A donor in a parabolic wire and a parallel magnetic field

The confinement has ω_x = 0.25 and ω_y = 1, and B = 1 lies along z. In effective atomic units and without spin, H = ½(p + A)² + 0.03125x² + ½y² − 1/r, with A = (−0.8y, 0.2x, 0). Enclose E, the lowest level with even parity under (x, y) → (−x, −y) and even parity under z → −z, in the 3D continuum.

Bounds, including intermediate ones, are rounded outwards (lower ones down, upper ones up). Gaps and percentages come from the printed numbers.

Expanded, H = H₀ − 1/r with H₀ = ½p² + 0.05125x² + 0.82y² + 0.2x p_y − 0.8y p_x. Its normal modes have Ω⁴ − 2.0625Ω² + 0.0625 = 0, or Ω = 0.17539 and 1.4254, and motion along z is free. So its spectrum in the sector starts at E₀ ≈ 0.8004.

By the diamagnetic inequality, 0.39(p + A)² − 1/r ≥ −0.5/0.78. The rest of H is at least 0.3131, so E ≥ −0.3280. Giving 0.3p² to the attraction puts its level n = 1 at −0.5/0.6. Then H₀ − 0.3p² has Ω⁴ − 1.017Ω² + 1.600e-5 = 0, or Ω = 0.0039665 and 1.0085, so it's at least 0.5062. Together, E ≥ −0.3272. From above, the trial function e^(−λr) with nℓ, m = 1s, 0 has ⟨H⟩ = 0.5λ² − λ + 0.87125/λ², and λ = 1.5 gives E ≤ 0.0123.

To prove E ≥ ε, show that H − ε has no negative eigenvalue. For a share t of the kinetic energy, write H − ε = [t(p² + λ²)/2 − 1/r] + W. The bracket is diagonal in the Sturmians, which are Coulomb functions with the common exponent λ and ⟨1/r⟩ = 1. Its entries are tλn − 1, with n = radial nodes + ℓ + 1, so only the first few are negative. If W ≥ 0, then W ≥ WP(PWP)⁻¹PW for any projector P (Aronszajn), and with P on a few Sturmians that leaves a finite matrix. For one function φ, with w = ⟨s, Wφ⟩ on each Sturmian s, the determinant changes sign, so that one negative eigenvalue is lifted, if ⟨φ, Wφ⟩ + Σw²/(tλn − 1) < 0. Sturmians left out of a table have w = 0.

Take t = 0.46, λ = 1.8 and ε = −0.172. Then H₀ − 0.23p² has Ω⁴ − 1.26095Ω² + 0.00376996 = 0, or Ω = 0.0547440 and 1.12159, so it's at least 0.58816. That is at least ε + tλ²/2 = 0.5732, so W ≥ 0. For the single Sturmian φ with nℓ, m = 1s, 0,
  Wφ = [0.972/r − 1.448 + 0.05125x² + 0.82y² + 0.2x p_y − 0.8y p_x]φ.
The table has each operator's element between s and φ at λ = 1. By scaling, w is their sum with the weights −1.448/1.8 ≈ −0.80444, 0.05125/1.8³ ≈ 0.0087877, 0.82/1.8³ ≈ 0.14060, 0.2/1.8 ≈ 0.11111 and −0.8/1.8 ≈ −0.44444, plus 0.972 for s = φ.
s (nℓ, m) | overlap | x² | y² | x p_y | y p_x | w | tλn − 1 | w²/(tλn − 1)
1s, 0 | 1 | 1 | 1 | 0 | 0 | 0.3169 | −0.172 | −0.5839
2s, 0 | −√2/2 | −3√2/2 | −3√2/2 | 0 | 0 | 0.2519 | 0.656 | 0.09673
3s, 0 | 0 | √3 | √3 | 0 | 0 | 0.2587 | 1.484 | 0.04510
3d, 2 | 0 | 3/2 | −3/2 | 1/2 | 1/2 | −0.3644 | 1.484 | 0.08948
3d, 0 | 0 | −√6/2 | −√6/2 | 0 | 0 | −0.1830 | 1.484 | 0.02257
3d, −2 | 0 | 3/2 | −3/2 | −1/2 | −1/2 | −0.03105 | 1.484 | 6.5e-4
4s, 0 | 0 | −1/2 | −1/2 | 0 | 0 | −0.07469 | 2.312 | 0.0024
4d, 2 | 0 | −√6/4 | √6/4 | 0 | 0 | 0.08072 | 2.312 | 0.0028
4d, 0 | 0 | 1/2 | 1/2 | 0 | 0 | 0.07469 | 2.312 | 0.0024
4d, −2 | 0 | −√6/4 | √6/4 | 0 | 0 | 0.08072 | 2.312 | 0.0028
The last column and ⟨φ, Wφ⟩ = 0.3169 add up to −0.0021 < 0. That lifts the bracket's only negative entry, so E ≥ −0.172.

A mixture φ = Σ c·s does better, at t = 0.58, λ = 1.5 and ε = −0.156. Then H₀ − 0.29p² has Ω⁴ − 1.05185Ω² + 0.00014884 = 0, or Ω = 0.0118963 and 1.02553, so it's at least 0.51871. That covers ε + tλ²/2 = 0.4965. With ⟨X⟩ for ⟨s, Xφ⟩ at λ = 1.5,
  w = ⟨s, Wφ⟩ = 0.63·n·c − 0.969⟨1⟩ + 0.05125⟨x²⟩ + 0.82⟨y²⟩ + 0.2⟨x p_y⟩ − 0.8⟨y p_x⟩.
s (nℓ, m) | c | ⟨1⟩ | ⟨x²⟩ | ⟨y²⟩ | ⟨x p_y⟩ | ⟨y p_x⟩ | w | tλn − 1 | w²/(tλn − 1)
1s, 0 | 8 | 4.8619 | 1.7418 | 1.7418 | 0 | 0 | 1.8464 | −0.13 | −26.225
2s, 0 | 1 | −2.4379 | −2.9542 | −2.9542 | 0 | 0 | 1.0485 | 0.74 | 1.4856
3s, 0 | 0 | −0.81650 | 1.2025 | 1.2025 | 0 | 0 | 1.8389 | 1.61 | 2.1003
3d, 2 | 0 | 0 | 1.9842 | −1.9842 | 2.1953 | 2.1953 | −2.8425 | 1.61 | 5.0185
3d, 0 | 0 | 0 | −1.6201 | −1.6201 | 0 | 0 | −1.4115 | 1.61 | 1.2375
3d, −2 | 0 | 0 | 1.98421 | −1.98421 | −2.19526 | −2.19526 | −0.20821 | 1.61 | 0.0269
4s, 0 | 0 | 0 | 0.70043 | 0.70043 | 0 | 0 | 0.61025 | 2.48 | 0.150
4d, 2 | 0 | 0 | 0.088051 | −0.088051 | 0.57735 | 0.57735 | −0.41410 | 2.48 | 0.0691
4d, 0 | 0 | 0 | −0.071894 | −0.071894 | 0 | 0 | −0.062638 | 2.48 | 0.00158
4d, −2 | 0 | 0 | 0.088051 | −0.088051 | −0.57735 | −0.57735 | 0.27872 | 2.48 | 0.0313
5s, 0 | 0 | 0 | −0.46849 | −0.46849 | 0 | 0 | −0.40817 | 3.35 | 0.0497
5d, 2 | 0 | 0 | −0.48005 | 0.48005 | 0 | 0 | 0.36904 | 3.35 | 0.0407
5d, 0 | 0 | 0 | 0.39196 | 0.39196 | 0 | 0 | 0.34150 | 3.35 | 0.0348
5d, −2 | 0 | 0 | −0.48005 | 0.48005 | 0 | 0 | 0.36904 | 3.35 | 0.0407
Here Σ cw = 15.82 and the last column sums to −15.94. Their total is negative, so E ≥ −0.156.

Now P takes all Sturmians with n ≤ N. The upper bound is Rayleigh–Ritz's in the same shells, with its own λ, and both are checked in interval arithmetic.
N | functions | λ | t | lower | upper | gap/binding | seconds, given λ
1 | 1 | 1.8 | 0.46 | −0.171 | 0.02 | 0.21 | 0.03
2 | 2 | 1.5 | 0.587 | −0.149 | −0.031 | 0.13 | 0.05
3 | 6 | 2 | 0.38 | −0.134 | −0.105 | 0.032 | 0.03
5 | 19 | 2.5 | 0.26 | −0.1240 | −0.1180 | 0.0065 | 0.02
7 | 44 | 2.5 | 0.258 | −0.12029 | −0.11957 | 7.8e-4 | 0.04
10 | 110 | 2.5 | 0.258 | −0.119821 | −0.119755 | 7.2e-5 | 0.1
14 | 280 | 3 | 0.186 | −0.1197737 | −0.11977154 | 2.3e-6 | 0.5
17 | 489 | 3 | 0.18 | −0.11977210 | −0.11977195 | 1.6e-7 | 1
With E₀ ≈ 0.8003905297, the binding energy obeys 0.92016247 ≤ E₀ − E ≤ 0.92016263, and relative gaps use its lower end. The earlier lower bounds fall short of the best upper one by 23% (diamagnetic inequality), 23% (shared kinetic energy), 5.7% (one-function projection) and 3.9% (mixture). For a host like ZnO (mass 0.27, permittivity 8) the energy unit is 115 meV, so this level lies about 106 meV below E₀ at 268 T.

Perturbation theory from −1/2 adds 0.87125 at first order, and −2.720 (ℓ = 0) and −2.200 (ℓ = 2) at second order. Its total, −4.55, is below the best lower bound by 481% of the binding energy.

Keeping only the lowest angular momenta, at N = 10 and the same λ, with t searched afresh:
max ℓ | its weight in ψ at N = 17 (uncertified) | lower | upper
0 | 0.9666 | −0.167 | −0.039
2 | 0.0314 | −0.1273 | −0.1122
4 | 0.0018 | −0.1211 | −0.11893
6 | 1.4e-4 | −0.11999 | −0.11966

The best Ritz function's moments (uncertified), with the first trial's in brackets, are ⟨1/r⟩ ≈ 1.32 (1.50), ⟨x²⟩ ≈ 0.512 (0.444), ⟨y²⟩ ≈ 0.315 (0.444), ⟨z²⟩ ≈ 0.649 (0.444) and ⟨L_z⟩ ≈ 0.0345 (0).

Other levels, bounded the same way:
sector | level | lower | upper | level − E ≥ | ≤
even m, odd in z | 1 | 0.5268 | 0.5316 | 0.6465 | 0.6514
odd m, even in z | 1 | 0.51403 | 0.51424 | 0.63380 | 0.63402

The sector's lowest level of H + gy² is concave in g, and its slope is the mean ⟨y²⟩. So the chords between lower bounds at ±g and E ≤ −0.11977195 enclose that mean.
g | lower at g | lower at −g | mean ≥ | ≤
0.009 | −0.11694165 | −0.12261702 | 0.3144 | 0.3162
0.0009 | −0.11948841 | −0.12005594 | 0.31504 | 0.31555
0.00009 | −0.11974373 | −0.11980048 | 0.3135 | 0.3170